The order of the levels of the Cornell potential for charmonium

In the continuum in three dimensions, H = −0.625∇² + V(r), in GeV and GeV⁻¹, for two quarks of mass 1.6, with V(r) = −0.25/r + 0.15r. A level's label starts with its number of radial nodes plus one. In what order do the lowest levels come, and how short a proof does each step have?

Bounds are rounded outwards (lower ones down, upper ones up), and each staircase's heights away from the curve that it bounds, sometimes with an extra margin. Gaps between levels come from the printed numbers.

At a fixed energy ε, w = √r times the radial function obeys w″ = Qw in the variable ln r, with Q = (ℓ + ½)² + 1.6r²(V − ε). By Sturm's theorem its zeros count the sector's levels below ε, and raising Q can only remove zeros. So a staircase above Q can prove that one level is below ε, and a staircase below Q that the next is above. The table lists consecutive levels from a validated integration, with the running number of states, not counting spin. It then gives the uncertified kinetic energy, the gap to the next level, between the middles of their intervals and relative to the lower one's kinetic energy, a separating ε, and the fewest steps found for the two staircases, with at most 60 each and round radii.

level | E between | states | ⟨T⟩ | gap | ε | steps
1s | 0.4245 and 0.4246 | 1 | 0.242 | 126% | 0.6 | 6 + 3
1p | 0.7294 and 0.7295 | 4 | 0.299 | 55% | 0.78 | 13 + 9
2s | 0.8931 and 0.8932 | 5 | 0.362 | 20% | 0.93 | 35 + 11
1d | 0.9641 and 0.9642 | 10 | 0.363 | 41% | 1.01 | 13 + 8
2p | 1.1139 and 1.1140 | 13 | 0.415 | 13% | 1.15 | 32 + 19
1f | 1.1690 and 1.1691 | 20 | 0.423 | 21% | 1.2 | 16 + 30
3s | 1.2575 and 1.2576 | 21 | 0.470 | 10% | – | none found
2d | 1.3068 and 1.3069 | 26 | 0.471 | 10% | 1.34 | 30 + 21
1g | 1.3557 and 1.3558 | 35 | 0.481 | – | – | –

Three of these pairs of staircases are written out below. On a step of height ±k², let a be k times its length in ln r. Then y = w′/w becomes k(y + k tanh a)/(k + y tanh a) for +k², and k(y − k tan a)/(k + y tan a) for −k². A finite first step starts w at y = k, and the last step adds a zero if it's entered with y < −k. A wall is an infinitely high step, which starts w at zero or ends the count. Each row gives the radius where a step ends, its height (proved in interval arithmetic), a, the new y and the zeros so far. The proof itself uses unrounded a and y.

For 1s < 0.6, Q = 0.01(25 − 40r − 96r² + 24r³), and a staircase above Q must give at least one zero:
r | height | a | y | zeros
0.95 | 0.26 | – | 0.5099 | 0
1.65 | −0.79 | 0.4907 | 0.02681 | 0
3.8 | −1.94 | 1.162 | −3.052 | 0
4.8 | 2.76 | 0.3881 | −7.602 | 0
7.1 | 34.92 | 2.313 | 6.911 | 1
∞ | wall | – | – | 1

For 1p > 0.6, Q = 2.25 − 0.4r − 0.96r² + 0.24r³, and a staircase below Q must give no zeros:
r | height | a | y | zeros
1.35 | 0.55 | – | 0.7416 | 0
5.1 | −1.14 | 1.419 | −1.126 | 0
∞ | 7.07 | – | k ≈ 2.659 | 0

For 1p < 0.78, Q = 2.25 − 0.4r − 1.248r² + 0.24r³, and a staircase above Q must give at least one zero:
r | height | a | y | zeros
0.98 | 2.26 | – | 1.503 | 0
1.45 | 0.89 | 0.3696 | 1.175 | 0
1.85 | −0.22 | 0.1143 | 0.8707 | 0
2.2 | −1.24 | 0.1929 | 0.5666 | 0
2.55 | −2.11 | 0.2145 | 0.2306 | 0
2.95 | −2.9 | 0.2481 | −0.1942 | 0
4.2 | −3.62 | 0.6722 | −1.859 | 0
4.7 | −2.28 | 0.1698 | −2.685 | 0
5.2 | 0.18 | 0.04289 | −3.660 | 0
5.9 | 5.74 | 0.3026 | −5.361 | 0
6.8 | 17.29 | 0.5903 | −9.976 | 0
9.1 | 76.13 | 2.542 | 10.51 | 1
∞ | wall | – | – | 1

For 2s > 0.78, Q = 0.25 − 0.4r − 1.248r² + 0.24r³, and a staircase below Q must give at most one zero:
r | height | a | y | zeros
0.2 | 0.12 | – | 0.3464 | 0
0.44 | −0.15 | 0.3054 | 0.1750 | 0
0.67 | −0.51 | 0.3003 | −0.04290 | 0
0.93 | −1.01 | 0.3295 | −0.3924 | 0
1.25 | −1.74 | 0.3901 | −1.065 | 0
1.7 | −2.86 | 0.5200 | −3.180 | 0
5.4 | −6.17 | 2.871 | −1.837 | 1
6.7 | −0.52 | 0.1555 | −3.249 | 1
∞ | 13.73 | – | k ≈ 3.705 | 1

For 1d < 1.01, Q = 6.25 − 0.4r − 1.616r² + 0.24r³, and a staircase above Q must give at least one zero:
r | height | a | y | zeros
1.65 | 6.26 | – | 2.502 | 0
2.25 | 2.27 | 0.4673 | 1.832 | 0
2.7 | −0.09 | 0.05470 | 1.361 | 0
3.1 | −1.88 | 0.1894 | 0.9224 | 0
3.5 | −3.36 | 0.2225 | 0.4559 | 0
4 | −4.65 | 0.2879 | −0.1720 | 0
5.2 | −5.78 | 0.6308 | −2.034 | 0
5.7 | −4.08 | 0.1854 | −2.975 | 0
6.2 | −1.15 | 0.09017 | −4.100 | 0
6.8 | 4.28 | 0.1911 | −5.928 | 0
7.7 | 16.93 | 0.5114 | −12.42 | 0
10 | 80.66 | 2.347 | 10.07 | 1
∞ | wall | – | – | 1

For 2p > 1.01, Q = 2.25 − 0.4r − 1.616r² + 0.24r³, and a staircase below Q must give at most one zero:
r | height | a | y | zeros
0.88 | 0.8 | – | 0.8944 | 0
1.3 | −0.5 | 0.2759 | 0.5112 | 0
1.7 | −2 | 0.3794 | −0.04605 | 0
2.15 | −3.7 | 0.4517 | −0.9908 | 0
2.7 | −5.9 | 0.5533 | −3.330 | 0
6.4 | −10.5 | 2.797 | −1.581 | 1
7.7 | −3.6 | 0.3509 | −3.275 | 1
∞ | 12.9 | – | k ≈ 3.592 | 1